Branching on symmetry in a 2-RDM bound: 5 electrons in 6 orbitals of the radical [SiH3][Ga][SiH3]

The radical GaH₆Si₂ (SMILES [SiH3][Ga][SiH3], with its heavy atoms numbered from the left). Bond lengths in Å: Si1–Ga, Ga–Si3 2.60. We keep 5 electrons in 6 delocalized ROHF/def2-SVP orbitals of the doublet, named by their main parts, and freeze the other 60. Filled in the mean field: 1 = σ(Si1–Ga) + σ(Ga–Si3), 2 = σ(Si1–Ga) − σ(Ga–Si3). Half filled: 3 = sp(Ga). Empty: 4 = p(Ga), 5 = σ*(Si1–Ga) − σ*(Ga–Si3), 6 = σ*(Si1–Ga) + σ*(Ga–Si3).

H = Σ h_pq E_pq + ½ Σ (pq|rs)(E_pq E_rs − δ_qr E_ps), where E_pq = a_p†a_q + b_p†b_q, and a and b annihilate up and down electrons. Our bounds are for this finite model, defined by these rounded integrals, with h_pq = h_qp, (pq|rs) = (qp|rs) = (rs|pq) and all others zero. All energies are in millihartree.
h11 = −1667, h22 = −1489, h33 = −1266, h44 = −1251, h55 = −1139, h66 = −1027, h13 = −41, h15 = 129, h26 = 93, h35 = −4
(11|11) = 336, (11|22) = 313, (11|33) = 273, (11|44) = 294, (11|55) = 297, (11|66) = 292, (22|22) = 319, (22|33) = 246, (22|44) = 253, (22|55) = 281, (22|66) = 281, (33|33) = 314, (33|44) = 276, (33|55) = 235, (33|66) = 267, (44|44) = 323, (44|55) = 253, (44|66) = 263, (55|55) = 286, (55|66) = 259, (66|66) = 283
(12|12) = 103, (13|13) = 42, (14|14) = 43, (15|15) = 49, (16|16) = 30, (23|23) = 22, (24|24) = 8, (25|25) = 43, (26|26) = 44, (34|34) = 27, (35|35) = 17, (36|36) = 37, (45|45) = 19, (46|46) = 13, (56|56) = 44
(11|13) = −2, (11|15) = −42, (11|26) = −29, (11|35) = 2, (22|13) = −17, (22|15) = −8, (22|26) = −2, (22|35) = −13, (33|13) = 46, (33|15) = −19, (33|26) = −39, (33|35) = 22, (44|13) = 31, (44|15) = −49, (44|26) = −46, (44|35) = 13, (55|13) = −17, (55|15) = −34, (55|26) = −5, (55|35) = −3, (66|13) = 17, (66|15) = −15, (66|26) = −25, (66|35) = −1
(12|16) = −9, (12|23) = −30, (12|25) = 46, (12|36) = −46, (12|56) = 57, (13|15) = −3, (13|26) = −29, (13|35) = 14, (14|34) = 23, (14|45) = −24, (15|26) = 30, (15|35) = −15, (16|23) = −15, (16|25) = 17, (16|36) = 10, (16|56) = 6, (23|25) = −22, (23|36) = 5, (23|56) = −25, (24|46) = −9, (25|36) = −25, (25|56) = 33, (26|35) = −18, (34|45) = −6, (36|56) = −24

We want a narrow window on the energy E of the lowest doublet. Does symmetry help more than further positivity conditions? The variational 2-RDM (two-electron reduced density matrix) lower bound, or bootstrap, is a semidefinite program. Its unknowns are the one- and two-body moments (expectation values), and it minimizes ⟨H⟩ under conditions that the true state meets. The moments that it finds, the minimizer, need not be those of any state. They can be taken real, and averaged over spin rotations and the changes of orbitals' signs that leave H unchanged. For an open shell, averaging over rotations makes the program smaller but the bound weaker. We start with the sum rules ⟨N⟩ = 5, ⟨E_pq N⟩ = 5⟨E_pq⟩ and ⟨S²⟩ = ¾, and with ⟨O†O⟩ ≥ 0 for every O that removes two electrons (the P condition), adds two (Q) or moves one (G). Our plan from the start is to branch on a symmetry. In the first step we compare that with some cheap conditions, and then we set a target for the gap. At each later step we try further conditions, going on to larger ones, up to a limit, if none gains much. We shortlist them by their results, and from that list keep the cheapest that meets the target, or else the cheapest that gains at least three quarters as much as the best.

For orbital 1, say, n1 = E11, m1 = 2 − n1, q1 = n1 − 1, S1 is its spin, and s1 and d1 project on single and double occupation. A configuration lists the number of electrons in each orbital. The upper bound comes from a trial state, here the lowest doublet eigenvector, at −4923.303. Its main configurations, with their weights rounded down, are 221000 97.1%, 111011 0.38%, 201020 0.37%, 021200 0.27%, 210011 0.26%, 120200 0.25%. Numbers are computed in floating point unless they are called proved. Proved bounds are rounded outwards. Unproved energies and gains can be off by 1 in their last digit, as we round them so that they add up. Working uses the printed numbers, an expectation value given without working uses the unrounded moments, and a 0 may be a small number rounded.

Step 1. P, Q and G give −4932.197, which leaves a gap of 8.894. We show a few of the moments, rounded, in units of 10⁻⁴. We mostly pick ones that differ a lot from the trial state's, or that a test below depends on.
moment | meaning | trial state | minimizer
d4 | p(Ga) doubly occupied | 55 | 113
q3 | excess electrons in sp(Ga) | −16 | −131
m1m2 | holes in orbital 1 times holes in orbital 2 | 66 | 467
m2n4 | holes in orbital 2 times electrons in p(Ga) | 6 | 231
S3·S4 | spin correlation of sp(Ga) and p(Ga) | 0 | 32
E51² | a pair from orbital 1 to orbital 5 | −959 | −1574
E31E62 | electrons from orbital 1 to sp(Ga) and from orbital 2 to orbital 6 | 524 | 988
Against the trial state, the minimizer changes the terms of H that move no electrons by +9.32. Among the others, it saves most on moving two electrons from orbitals 1 and 2 to sp(Ga) and orbital 6 (−4.07), then a pair from orbital 1 to orbital 5 (−3.01), then two electrons from orbital 2 and sp(Ga) to orbitals 5 and 6 (−2.30).

To find the numbered tests, we scan thousands of simple inequalities at the minimizer, and pick a few that it breaks, favouring short ones with a large estimated gain. For contrast, we sometimes add one that it meets.

(1) The spin of sp(Ga) can couple to p(Ga) only while that holds one electron, and S3·S4 is −¾ in a singlet and ¼ in a triplet. So S3·S4 ≤ ¼ s4.
⟨¼ s4 − S3·S4⟩ = ¼(12) − 32 = −29, which is impossible. The trial state gives 0.

Erdahl's T1 condition is ⟨O†O + OO†⟩ ≥ 0 for any sum O of products of three annihilators. The three-body terms cancel. T2 is like T1, but for products of a creator followed by two annihilators. T2′ extends T2 by letting each of its two squares add its own single annihilators, on any of the same orbitals, to O. Braces limit O to some orbitals. Three sets in braces give the orbitals for each of O's three factors. Doublet or quartet limits O to that spin.
A condition's cost is its number of Lagrange multipliers: one for an equation or inequality, and r(r + 1)/2 for each spin block with r rows, which makes 2034 for P, Q and G. Its least eigenvalue is that of its matrix at the current minimizer, in the moments' units, with a row for each distinct product of operators. Its gain is the rise in the bound when we add it and solve again.
To search for good orbitals for a type of condition, we estimate the gains of many choices, solve with up to three of the most promising, and list the best. Other candidates may just take the orbitals of a numbered test. In all we solve with 13 conditions, and list 6.
condition | cost | least eigenvalue | gain
(1) alone | 1 | – | 0.101
(1) for every choice of orbitals | 30 | – | 0.250
T2′ on {3,4} | 81 | −37 | 0.084
T1 on {2,3,5,6} | 220 | −57 | 0.908
quartet T2 on {1,2,3,5} | 300 | −68 | 1.601
doublet T2 on {1,3,5}†{1,3}{2,6} | 300 | −129 | 2.054

Now consider symmetry. Every term of H changes the number of electrons in {4}, {2,6} or {1,3,5} by an even amount, so an eigenstate can be taken to have a definite parity there, which is that of the number of singly occupied orbitals.
{4} is even in the trial state, which requires −s4 = 0. The minimizer has ⟨−s4⟩ = −12, which shows that it mixes in the other parity.
{2,6} is even in the trial state, which requires s2 − s6 = 0. The minimizer has ⟨s2 − s6⟩ = 22 − 65 = −43, which shows that it mixes in the other parity.
{1,3,5} is odd in the trial state, which requires four inequalities. The minimizer does worst on −1 + s1 + s3 + s5 ≥ 0, with ⟨−1 + s1 + s3 + s5⟩ = −10000 + 50 + 9849 + 68 = −33, which shows that it mixes in the other parity.

We can ask that a few orbitals have a positive reduced density matrix, with only the electron numbers and spins that the other orbitals can complete. Its higher moments are new unknowns, shared with any other condition on those orbitals.
We can add the density matrix of such a set with both parities, or branch: solve once with only its even states and once with only its odd ones, and take the lower of the two bounds.
orbitals | both parities | even | odd | gain
{4} | −4932.197 | −4931.959 | −4859.097 | 0.238
{2,6} | −4932.195 | −4932.159 | −4771.269 | 0.038
{1,3,5} | −4931.022 | −4864.015 | −4930.716 | 1.481
As planned, we branch. Going by the table, we pick {1,3,5}, which gains less than the best of the conditions above, even though we put a low cap on their cost. The density matrix with both parities already gives 1.175 of that gain. Adding all of T1 instead would gain 4.852 at a cost of 2695. The even branch is already above the trial state, so only the odd one needs more work, and its gap is 7.413. We set a target of 0.7. From now on, a density matrix keeps only the states that can occur in that branch.

Step 2.
moment | meaning | trial state | minimizer
d6 | orbital 6 doubly occupied | 28 | 86
m1m2 | holes in orbital 1 times holes in orbital 2 | 66 | 430
m2n4 | holes in orbital 2 times electrons in p(Ga) | 6 | 222
S3·S4 | spin correlation of sp(Ga) and p(Ga) | 0 | 20
E31E62 | electrons from orbital 1 to sp(Ga) and from orbital 2 to orbital 6 | 524 | 1002

The negative eigenvalues of the whole T1 matrix, over spin orbitals, add up to −1771 in those units, with most weight on products of the orbitals 256 (8%), 125 (7%), 136 (6%) and 235 (6%). Those of T2 add up to −10403, led by 1†25 (4%), 6†26 (3%), 5†16 (3%) and 2†26 (3%).

(2) Let T = S1 + S2 + S4, the spin of orbitals 1, 2 and 4, and X = s1 − s2 − s4. If just 1 is singly occupied, X = 1 and a spin is left over, so T² ≥ ¾. Otherwise X ≤ 0. So T² ≥ ¾X.
⟨T² − ¾X⟩ = ⟨(3/2) s2 + (3/2) s4 + 2 S1·S2 + 2 S1·S4 + 2 S2·S4⟩ = (3/2)(49) + (3/2)(6) + 2(−33) + 2(6) + 2(1) = 30.5, so it holds. The trial state gives 60.

(3) While p(Ga) holds one electron, the other orbitals have spin 0 or 1, to make ½ in all. Then S4·S = ½(S² + S4² − (S − S4)²) is ¾ or −¼. So S4·S ≤ ¾ s4.
⟨S4·S⟩ = ⟨¾ s4 + S1·S4 + S2·S4 + S3·S4 + S4·S5 + S4·S6⟩ = ¾(6) + 6 + 1 + 20 + 7 + (−1) = 37.5
⟨¾ s4 − S4·S⟩ = ¾(6) − 37.5 = −33, which is impossible. The trial state gives 0.

(4) W = S5·S6 − 3 S1·S6 vanishes unless orbital 6 has an unpaired electron. If only orbital 5 has one too, W ≥ −¾, and if only 1 has, W ≥ −¾. If both have, W is −½ in the quartet and ½ ± ½√13 in the doublets. So, rounding down, W ≥ −(11/8) s6.
⟨(11/8) s6 + S5·S6 − 3 S1·S6⟩ = (11/8)(54) + (−33) − 3(26) ≈ −37, which is impossible. The trial state gives 40. Mixing in 37/77 ≈ 48% of the trial state would repair it, so alone it can close at most that much of the gap.

(5) The spin of orbital 1 can couple to orbital 6 only while that holds one electron. So S1·S6 ≤ ¼ s6.
⟨¼ s6 − S1·S6⟩ = ¼(54) − 26 = −12.5, which is impossible. The trial state gives 9.1. So alone it can close at most 12.5/21.6 ≈ 58% of the gap.

A density matrix has a row for each allowed state. Higher moments are chosen to make the least eigenvalue as large as possible, even where kept conditions share them.
We solve with 32 conditions, and list 12. From a long list like this one we also drop some at random, but never the best of all.
condition | cost | least eigenvalue | gain
(4) alone | 1 | – | 0.087
(3) alone | 1 | – | 0.105
(5) alone | 1 | – | 0.115
density matrix of {1,6} | 15 | −6.4 | 0.115
T1 on {6}{2,5}{2,3,5} | 42 | −43 | 0.362
(2) for every choice of orbitals | 60 | – | 0.000
(4) for every choice of orbitals | 120 | – | 0.120
T2 on {1,2,3}†{2}{1,5,6} | 216 | −56 | 0.616
doublet T2 on {1,3,5}†{1,3}{2,6} | 300 | −96 | 1.129
density matrices of {1,2,5}, {1,2,6}, {1,4,6} and {1,5,6} | 400 | −3.5 | 1.089
T1 on {1,2,3,5,6} | 875 | −110 | 2.874
T2 on {1,2,3,5,6}†{2,6}{1,5,6} | 1865 | −83 | 2.124
We keep T1 on {1,2,3,5,6}, and the gap falls to 4.539.

Step 3.
moment | meaning | trial state | minimizer
d4 | p(Ga) doubly occupied | 55 | 123
n4 | electrons in p(Ga) | 111 | 259
m2n4 | holes in orbital 2 times electrons in p(Ga) | 6 | 348
S3·S4 | spin correlation of sp(Ga) and p(Ga) | 0 | 29
E31E62 | electrons from orbital 1 to sp(Ga) and from orbital 2 to orbital 6 | 524 | 778

The negative eigenvalues of T1 add up to −548, led by 124 (16%), 245 (9%), 244 (9%) and 136 (8%). Those of T2 add up to −4111, led by 4†16 (5%), 6†24 (4%), 1†24 (3%) and 6†26 (3%).

(6) W = S4·S6 − 3 S3·S4 vanishes unless p(Ga) has an unpaired electron. If only orbital 6 has one too, W ≥ −¾, and if only 3 has, W ≥ −¾. If both have, W is −½ in the quartet and ½ ± ½√13 in the doublets. So, rounding down, W ≥ −(11/8) s4.
⟨(11/8) s4 + S4·S6 − 3 S3·S4⟩ = (11/8)(13) + (−7) − 3(29) ≈ −76, which is impossible. The trial state gives 0.

We solve with 15 conditions, and list 7.
condition | cost | least eigenvalue | gain
(6) alone | 1 | – | 0.069
T2 on {4}†{4,5}{1,3,4} | 81 | −33 | 0.182
density matrix of {3,4,6} | 99 | −3.5 | 0.085
T2 on {1,5,6} | 423 | −11 | 0.104
T2′ on {1,5,6} | 606 | −22 | 0.174
T1 on {1,2,3,4,6} | 875 | −42 | 0.256
T1 on {1,3,4}{1,2,4,5}{2,3,4,6} | 1675 | −42 | 1.161
We keep T1 on {1,3,4}{1,2,4,5}{2,3,4,6}, and the gap falls to 3.378.

Step 4.
moment | meaning | trial state | minimizer
d6 | orbital 6 doubly occupied | 28 | 48
n4 | electrons in p(Ga) | 111 | 216
m2n4 | holes in orbital 2 times electrons in p(Ga) | 6 | 242
S5·S6 | spin correlation of orbital 5 and orbital 6 | −43 | −55
E31E62 | electrons from orbital 1 to sp(Ga) and from orbital 2 to orbital 6 | 524 | 723
Against the trial state, the minimizer changes the terms of H that move no electrons by +4.65. Among the others, it saves most on moving two electrons from orbitals 1 and 2 to sp(Ga) and orbital 6 (−1.18), then two electrons from orbital 1 and sp(Ga) to p(Ga) (−1.12), then two electrons from orbital 2 and sp(Ga) to orbitals 5 and 6 (−1.06).

The negative eigenvalues of T1 add up to −76, led by 133 (18%), 136 (11%), 226 (9%) and 116 (7%). Those of T2 add up to −1763, led by 6†26 (6%), 6†56 (4%), 6†16 (3%) and 6†24 (3%).

(7) The spin of orbital 6 can't pair fully with orbitals 2 and 5 at once. They have spin j ≤ 1, and its product with a spin ½ is at least −(j + 1)/2. So S6·(S2 + S5) ≥ −s6.
⟨s6 + S2·S6 + S5·S6⟩ = 67 + (−23) + (−55) = −11, which is impossible. The trial state gives 29.8. So alone it can close at most 11/40.8 ≈ 27% of the gap.

(8) This tests the spins and occupations of orbitals 1 and 6 with the T2 operators u = E61a6, v = E51a5, w = n6a1 and x = n5a1, writing (u,v) for ⟨u†v + vu†⟩.
(u,u) = ⟨n6 − d6 − 2 S1·S6⟩ = 163 − 48 − 2(20) = 75
(v,v) = ⟨n5 − d5 − 2 S1·S5⟩ = 288 − 77 − 2(−2) = 215
(w,w) = ⟨n6 + 2 d6⟩ = 163 + 2(48) = 259
(x,x) = ⟨n5 + 2 d5⟩ = 288 + 2(77) = 442
(u,v) = ⟨¼ n5n6 + S5·S6⟩ = ¼(114) + (−55) = −26.5
(u,w) = ⟨−½ n6 − d6⟩ = −½(163) − 48 = −129.5
(u,x) = ⟨−½ n5n6⟩ = −½(114) = −57
(v,w) = ⟨−½ n5n6⟩ = −½(114) = −57
(v,x) = ⟨−½ n5 − d5⟩ = −½(288) − 77 = −221
(w,x) = ⟨n5n6⟩ = 114
For O = 4u + 2v + 2w + x, (O,O) = 16(75) + 4(215) + 4(259) + 442 + 16(−26.5) + 16(−129.5) + 8(−57) + 8(−57) + 4(−221) + 4(114) = −298, which is impossible. The trial state gives 348.

We solve with 22 conditions, and list 12.
condition | cost | least eigenvalue | gain
(7) alone | 1 | – | 0.026
(8) with any coefficients | 10 | −12 | 0.094
T2′ on {3,4} | 81 | −7.0 | 0.009
density matrix of {2,5,6} | 99 | −0.52 | 0.059
T1 on {1,3,4,5} | 220 | −0.77 | 0.002
T2 on {1,5,6} | 423 | −10 | 0.104
T1 on {1,2,3,4,6} | 875 | −1.6 | 0.005
density matrices of {1,3,5,6} and {2,3,5,6} | 909 | −1.4 | 1.466
T2 on {2,5,6}†{5,6}{1,2,3,5} | 1266 | −18 | 0.417
T2 on {2,3,5,6} | 2380 | −18 | 0.335
all of T1 | 2695 | −14 | 0.242
quartet T2 on {1,2,3,5,6}†{1,3,4,5,6}{2,3,4,5,6} | 2850 | −25 | 0.929
The last addition has cut the gain of T1 on {1,2,3,4,6} from 0.256 to 0.005. We keep the density matrices of {1,3,5,6} and {2,3,5,6}, and the gap falls to 1.912.

Step 5.
moment | meaning | trial state | minimizer
d4 | p(Ga) doubly occupied | 55 | 81
m2n4 | holes in orbital 2 times electrons in p(Ga) | 6 | 133
n4n5 | electrons in p(Ga) times electrons in orbital 5 | 3 | 93
S3·S4 | spin correlation of sp(Ga) and p(Ga) | 0 | 9
E31E62 | electrons from orbital 1 to sp(Ga) and from orbital 2 to orbital 6 | 524 | 649

The negative eigenvalues of T1 add up to −41, led by 114 (40%), 226 (9%), 136 (8%) and 116 (7%). Those of T2 add up to −567, led by 6†26 (5%), 5†14 (5%), 4†34 (4%) and 1†13 (4%).

(9) An odd number of electrons in sp(Ga) leaves a net spin. With Y = q3 and T = S3 − 2 S4, Y + 2Tz is odd, so its square is at least 1, and averaging over rotations gives 3Y² + 4T² ≥ 3.
⟨Y²⟩ = ⟨1 − s3⟩ = 10000 − 9868 = 132
⟨T²⟩ = ⟨¾ s3 + 3 s4 − 4 S3·S4⟩ = ¾(9868) + 3(4) − 4(9) = 7377
⟨3Y² + 4T² − 3⟩ = 3(132) + 4(7377) − 30000 = −96, which is impossible. The trial state gives 0.

(10) This tests the spins and occupations of sp(Ga) and p(Ga) with the T2 operators u = E43a4, v = E45a4, w = n4a3 and x = n4a5.
(u,u) = ⟨n4 − d4 − 2 S3·S4⟩ = 165 − 81 − 2(9) = 66
(v,v) = ⟨n4 − d4 − 2 S4·S5⟩ = 165 − 81 − 2(5) = 74
(w,w) = ⟨n4 + 2 d4⟩ = 165 + 2(81) = 327
(x,x) = ⟨n4 + 2 d4⟩ = 165 + 2(81) = 327
(u,v) = ⟨½ E53n4 + E43E54⟩ = ½(−29) + 9 = −5.5
(u,w) = ⟨−½ n4 − d4⟩ = −½(165) − 81 = −163.5
(u,x) = 0
(v,w) = 0
(v,x) = ⟨−½ n4 − d4⟩ = −½(165) − 81 = −163.5
(w,x) = 0
For O = 4u + 2v + 2w + x, (O,O) = 16(66) + 4(74) + 4(327) + 327 + 16(−5.5) + 16(−163.5) + 8(0) + 8(0) + 4(−163.5) + 4(0) = −371, which is impossible. The trial state gives 0.

A triangle inequality says that the probabilities of an occupation pattern on three spin orbitals and of its opposite have a nonnegative sum.
We solve with 13 conditions, and list 9.
condition | cost | least eigenvalue | gain
(10) with any coefficients | 10 | −15 | 0.045
density matrix of {3,4} | 15 | −4.1 | 0.037
all triangle inequalities | 440 | −4.3 | 0.018
T2′ on {1,3,4} | 606 | −12 | 0.047
T2 on {1,3,4,5} | 2380 | −14 | 0.109
all of T1 | 2695 | −11 | 0.167
quartet T2 on {1,2,3,5,6}†{1,3,4,5,6}{2,3,4,5,6} | 2850 | −12 | 0.210
T2 on {1,2,3,5,6}†{1,2,5,6}{1,2,3,5,6} | 8535 | −14 | 0.575
T2′ on {1,2,3,5,6} | 10455 | −29 | 1.338
We keep T2′ on {1,2,3,5,6}, and the gap falls to 0.574.

That meets the target. Without branching, the same additions and the density matrix of {1,3,5} with both parities would leave 0.798. For comparison, the odd branch would leave 3.136 with all of T1 at a cost of 2695, or 0.168 with all of T2′ at a cost of 30201.

For the member of the multiplet with Sz = S, which S₊ annihilates, instead of the average over rotations, P, Q and G alone would cost 5772 and leave an energy gap of 3.752.

For the conditions that we kept, the Lagrange multipliers write H as a constant plus terms with nonnegative expectation values (a sum-of-squares certificate, too long to print). Rounding them and the trial state, checking in exact arithmetic and rounding the result outwards proves that the even branch is at least −4864.015, and that −4923.878 ≤ E ≤ −4923.302.
Evaluating the certificate in the trial state shows where the remaining gap is, rounded so as to add up: 0.024 in P, 0.050 in Q, 0.083 in G, 0.011 in T1 on {1,2,3,5,6}, 0.053 in T1 on {1,3,4}{1,2,4,5}{2,3,4,6}, 0.036 in the density matrices of {1,3,5,6} and {2,3,5,6} and 0.317 in T2′ on {1,2,3,5,6}. The other condition has under 0.001.